Forces and potentials from energy bounds for ¹Σ⁺ and ³Σ⁺ in Li₂H₂⁶⁺ (line with spacings R, 3R/2 and R, R = 1.25 bohr)

Two electrons move in the continuum around fixed nuclei: Li(1), H(1), Li(2) and H(2) lie on a line in that order, with spacings R, 3R/2 and R, where R = 1.25. In atomic units Ĥ = h₁ + h₂ + 1/r₁₂, with h = −∇²/2 − 3/r_Li(1) − 1/r_H(1) − 3/r_Li(2) − 1/r_H(2). Energies omit the nuclear repulsion, 2·3/1.25 + 3/1.875 + 1/3.125 + 9/3.125 + 3/4.375 ≈ 10.286. The point group is C∞v, of whose rotations about the z axis only multiples of 45° are used to sort the states. In each of the sectors ¹Σ⁺ (totally symmetric) and ³Σ⁺, the levels are E₀ ≤ E₁ ≤ …, with each multiplet counted once. What does an enclosure of E₀ prove about the exact state?

Bounds are rounded outwards (lower ones and ρ down, upper ones up), and the factor 2λ + 2c − s is rounded up. Relative widths come from the printed numbers.

Certified lower bounds on the levels of h include −6.799 (1σ), −6.526 (2σ) and −4.115 (3σ). Their sums bound the levels of Ĥ, as the repulsion is positive. Bazley's projection, 1/r₁₂ ≥ (Q r₁₂ Q)⁻¹ with Q spanned by the pairs of 26 orbitals, restores part of it:

sector | some low configurations without repulsion | Bazley's E₀ ≥ | Bazley's E₁ ≥
¹Σ⁺ | (1σ)² −13.598, 1σ 2σ −13.325, (2σ)² −13.052 | −12.999 | −12.044
³Σ⁺ | 1σ 2σ −13.325, 1σ 3σ −10.914, 2σ 3σ −10.641 | −12.998 | −10.370

A normalized ψ of K correlated Gaussians has λ = ⟨Ĥ⟩ and r = (Ĥ − λ)ψ. Even with half its kinetic energy, h is certified to stay above −14. So with T the electrons' kinetic energy and any s > 0, Ĥ + c ≥ (T + s)/2 for c = 28 + s/2. Given ρ ≤ E₁ and μ ≥ ⟨r|(Ĥ + c)⁻¹|r⟩, the weighted Temple inequality bounds λ − E₀ by ε = μ(ρ + c)/(ρ − λ). Where Bazley's bound on E₀ is closer, ε is the distance to that. The part χ of ψ orthogonal to the exact state lies above ρ and has ⟨χ|Ĥ − E₀|χ⟩ ≤ ε, so ‖χ‖² ≤ b = ε/(ρ − λ) and ⟨χ|T|χ⟩ ≤ τ = 2ε + (2λ + 2c − s)b. By hydrogen's inequality ⟨χ|1/r|χ⟩ ≤ ‖χ‖‖∇χ‖, its 1/r₁₂ is at most √(bτ), and its Σ1/r over both electrons twice that. For an operator A ≥ 0, √⟨A⟩ obeys the triangle inequality, so the exact mean lies between the two values (√⟨ψ|A|ψ⟩ ± √⟨χ|A|χ⟩)², once the larger is divided by 1 − b. Each step is rounded outwards, with μ covering the rounding of λ, and each ± has one more unit in its last digit for the rounding of the root before it.

¹Σ⁺ has ρ = −12.044, s = 5 and c = 30.5. Some smaller bases give:

K | λ | μ | ε | b | τ | √(T in ψ) ± √τ | exact T
32 | −12.9911 | 0.00245 | 0.0079 | 0.00835 | 0.267 | 2.988 ± 0.518 | [6.1, 12.4]
64 | −12.99219 | 0.000333 | 0.00649 | 0.00685 | 0.219 | 2.987 ± 0.469 | [6.3, 12.1]
128 | −12.992315 | 2.97×10⁻⁵ | 0.000579 | 0.000611 | 0.0196 | 2.987 ± 0.141 | [8.0, 9.8]

At K = 256 (31 s), λ = −12.9923258 and μ = 3.16×10⁻⁶. Rounding up, ε = 0.0000615, b = 0.0000615/0.9483258 = 6.49×10⁻⁵, τ = 2·0.0000615 + 30.02·6.49×10⁻⁵ = 0.00208 and √(bτ) = 0.000368.

A | mean in ψ | its root ± √(bound in χ) | exact mean | relative width
T | 8.92243 | 2.9870 ± 0.0458 | [8.65, 9.20] | 6.2%
1/r₁₂ | 0.32681 | 0.5717 ± 0.0193 | [0.305, 0.350] | 14%
Σ1/r_Li(1) | 3.28338 | 1.8120 ± 0.0273 | [3.18, 3.39] | 6.4%
Σ1/r_H(1) | 1.38024 | 1.1748 ± 0.0273 | [1.31, 1.45] | 10%
Σ1/r_Li(2) | 3.32266 | 1.8228 ± 0.0273 | [3.22, 3.43] | 6.3%
Σ1/r_H(2) | 1.04323 | 1.0214 ± 0.0273 | [0.98, 1.10] | 12%

³Σ⁺ has ρ = −10.37, s = 5 and c = 30.5. Some smaller bases give:

K | λ | μ | ε | b | τ | √(T in ψ) ± √τ | exact T
32 | −12.9910 | 0.00232 | 0.0070 | 0.00268 | 0.0945 | 2.988 ± 0.309 | [7.1, 10.9]
64 | −12.99191 | 0.000236 | 0.00182 | 0.000695 | 0.0246 | 2.988 ± 0.158 | [8.0, 10.0]
128 | −12.991998 | 1.84×10⁻⁵ | 0.000142 | 5.42×10⁻⁵ | 0.00192 | 2.9878 ± 0.0440 | [8.66, 9.20]

At K = 256 (32 s), λ = −12.9920044 and μ = 2.17×10⁻⁶. Rounding up, ε = 0.0000167, b = 0.0000167/2.6220044 = 6.37×10⁻⁶, τ = 2·0.0000167 + 30.02·6.37×10⁻⁶ = 0.000225 and √(bτ) = 3.79×10⁻⁵.

A | mean in ψ | its root ± √(bound in χ) | exact mean | relative width
T | 8.92711 | 2.9878 ± 0.0151 | [8.83, 9.02] | 2.1%
1/r₁₂ | 0.326460 | 0.57137 ± 0.00617 | [0.319, 0.334] | 4.6%
Σ1/r_Li(1) | 3.284518 | 1.81232 ± 0.00872 | [3.252, 3.317] | 2.0%
Σ1/r_H(1) | 1.379746 | 1.17463 ± 0.00872 | [1.359, 1.401] | 3.0%
Σ1/r_Li(2) | 3.323001 | 1.82291 ± 0.00872 | [3.291, 3.355] | 1.9%
Σ1/r_H(2) | 1.043272 | 1.02141 ± 0.00872 | [1.025, 1.062] | 3.5%

The total energy E is E₀ ∈ [λ − ε, λ] plus the centres' own [10.2857, 10.2858]. The virial theorem gives the force on a uniform stretch, −R dE/dR = E + ⟨T⟩:

state | E | E + ⟨T⟩ | dE/dR | the frame tends to
¹Σ⁺ | [−2.7067, −2.7065] | [5.9433, 6.4935] | [−5.20, −4.75] | expand
³Σ⁺ | [−2.7064, −2.7062] | [6.1236, 6.3138] | [−5.06, −4.89] | expand

The exact means are ordered (with overlapping ones in braces) as follows.
T: {¹Σ⁺, ³Σ⁺}
1/r₁₂: {¹Σ⁺, ³Σ⁺}
Σ1/r_Li(1): {¹Σ⁺, ³Σ⁺}
Σ1/r_H(1): {¹Σ⁺, ³Σ⁺}
Σ1/r_Li(2): {¹Σ⁺, ³Σ⁺}
Σ1/r_H(2): {¹Σ⁺, ³Σ⁺}